Bosons at fillings 1/2, 3 and 20 of the n = 1 Landau level, with dipolar repulsion

Spinless bosons on the infinite plane are confined to the n = 1 Landau level, with ν particles per flux quantum. Lengths are in magnetic lengths. Parallel dipoles stand side by side in a frozen Gaussian transverse state with oscillator length 0.15. The net contact term is tuned to zero, and the rest falls as 1/r³. The pair potential is v(r) = (4/√π) ∫₀^∞ s² exp(−s²r²) ds/(1 + 0.045s²)^(3/2). The level's form factor is F = 1 − (1/2)x, with x = k². We bound ε, the least interaction energy per particle less the uniform mean field, in this projected model.

Bounds are rounded outwards: lower ones and their terms down, and upper ones (the trial states' energies) up. Gaps and percentages come from the printed numbers.

The guiding centres Rⱼ have a structure factor s = ⟨|Σⱼ exp(ik·Rⱼ)|²⟩/N ≥ 0, averaged over angles and without the mean density's peak. Write x = k² and [f] = ∫s f exp(−x/2) dx. A particle has on average aₘ = 2ν − 2(−1)ᵐ + [Lₘ] ≥ 0 partners of relative angular momentum m, with Laguerre's Lₘ(x). The statistics make aₘ = 0 for odd m. With U = (1 − (1/2)x)² v̂/(4π), ε = ε₀ + [U]/2, where ε₀ = −½∫U exp(−x/2) dx = −1.842, rounded down. Since s ≥ 0, any W ≤ U has [W] ≤ [U]. A certificate is a W whose moment the constraints bound from below. Interval arithmetic proves each inequality for all x > 0.

ν = 1/2.
W = −0.38L₁ + 0.66L₂ + 0.02L₃ = 0.3 − x + 0.72x²/2 − 0.02x³/6 ≤ U

x | 0.5 | 1 | 2 | 3.6 | 7 | 10 | 15 | 30.7
U | 1.313 | 0.554 | 0 | 1.212 | 10.44 | 24.57 | 58.01 | 221
W | −0.110 | −0.343 | −0.287 | 1.210 | 9.797 | 22.97 | 55.05 | 212

So [W] = 2.04 − 0.6ν + 0.66a₂, and ε ≥ −1.842 + 0.870 = −0.972.

ν = 3.
W = −0.277L₁ + 0.346L₂ − 0.112L₃ + 0.015L₅ = −0.028 − 0.154x + 0.16x²/2 − 0.038x³/6 + 0.075x⁴/24 − 0.015x⁵/120 ≤ U

x | 0.5 | 1 | 2.2 | 4 | 7 | 10 | 15.7
U | 1.313 | 0.554 | 0.020 | 1.860 | 10.44 | 24.57 | 63.54
W | −0.086 | −0.105 | 0.020 | 0.903 | 6.044 | 18.85 | 63.39

So [W] = 1.44 + 0.056ν + 0.346a₂, and ε ≥ −1.842 + 0.804 = −1.038.

ν = 20.
W = −0.081L₁ + 0.154L₂ − 0.174L₃ + 0.016L₅ = −0.085 + 0.215x − 0.208x²/2 + 0.014x³/6 + 0.08x⁴/24 − 0.016x⁵/120 ≤ U

x | 0.5 | 1 | 1.9 | 4 | 7 | 10 | 17.1
U | 1.313 | 0.554 | 0.005 | 1.860 | 10.44 | 24.57 | 75.16
W | −0.003 | 0.032 | 0.004 | −0.023 | 2.887 | 14.00 | 74.91

So [W] = 0.786 + 0.17ν + 0.154a₂, and ε ≥ −1.842 + 2.093 = 0.251.

From above, a condensate with one vortex in each cell of area 2π has ε = νΣU(G²) exp(−G²/2), over nonzero reciprocal vectors. The triangular lattice's first shells, of six each, have G² = 4π/√3 times 1, 3 and 4, where U = 11.44, 118.9 and 199.9. The table sums all shells, unrounded, and its rectangular lattice is the best of 93 shapes tried.

State | ν = 1/2 | ν = 3 | ν = 20
triangular vortex lattice | 0.92 | 5.52 | 36.77
square vortex lattice | 0.83 | 4.98 | 33.17
rectangular vortex lattice, sides 1 : √6.75 | 0.25 | 1.47 | 9.80

Optimized lower bounds follow, first from the pair constraints up to a given m, and last with one group of them left out.

Constraints | ν = 1/2 | ν = 3 | ν = 20 | Time
s ≥ 0 alone | −1.85 | −1.85 | −1.85 | –
m ≤ 1 | −1.85 | −1.85 | −1.85 | 0.03 s
m ≤ 3 | −0.97 | −1.40 | −1.76 | 0.08 s
m ≤ 5 | −0.93 | −1.04 | 0.26 | 0.04 s
m ≤ 7 | −0.92 | −1.04 | 0.26 | 0.05 s
m ≤ 11 | −0.92 | −0.98 | 0.45 | 0.1 s
m ≤ 15 | −0.92 | −0.98 | 0.48 | 0.1 s
m ≤ 19 | −0.92 | −0.98 | 0.48 | 0.1 s
m ≤ 19 without the statistics' zeros | −1.08 | −1.85 | −1.85 | –
m ≤ 19 without aₘ ≥ 0 | −1.73 | −1.52 | −0.15 | –

With gaps relative to |ε₀|:
At ν = 1/2, −0.92 ≤ ε ≤ 0.25 (64%).
At ν = 3, −0.98 ≤ ε ≤ 1.47 (133%).
At ν = 20, 0.48 ≤ ε ≤ 9.80 (506%).

The first amplitudes at the relaxations' optima are uncertified, and 0 means under 0.0005.

m | 0 | 2 | 4 | 6
pseudopotential Vₘ | 1.16 | 0.973 | 0.0457 | 0.0154
ν = 1/2: aₘ with pair constraints | 0.36 | 0 | 6.99 | 0
in the best trial state | 1.61 | 1.02 | 2.86 | 3.44
ν = 3: aₘ with pair constraints | 10.45 | 0 | 20.56 | 19.57
in the best trial state | 9.68 | 6.13 | 17.16 | 20.64
ν = 20: aₘ with pair constraints | 82.81 | 0 | 99.07 | 143.34
in the best trial state | 64.55 | 40.87 | 114.38 | 137.58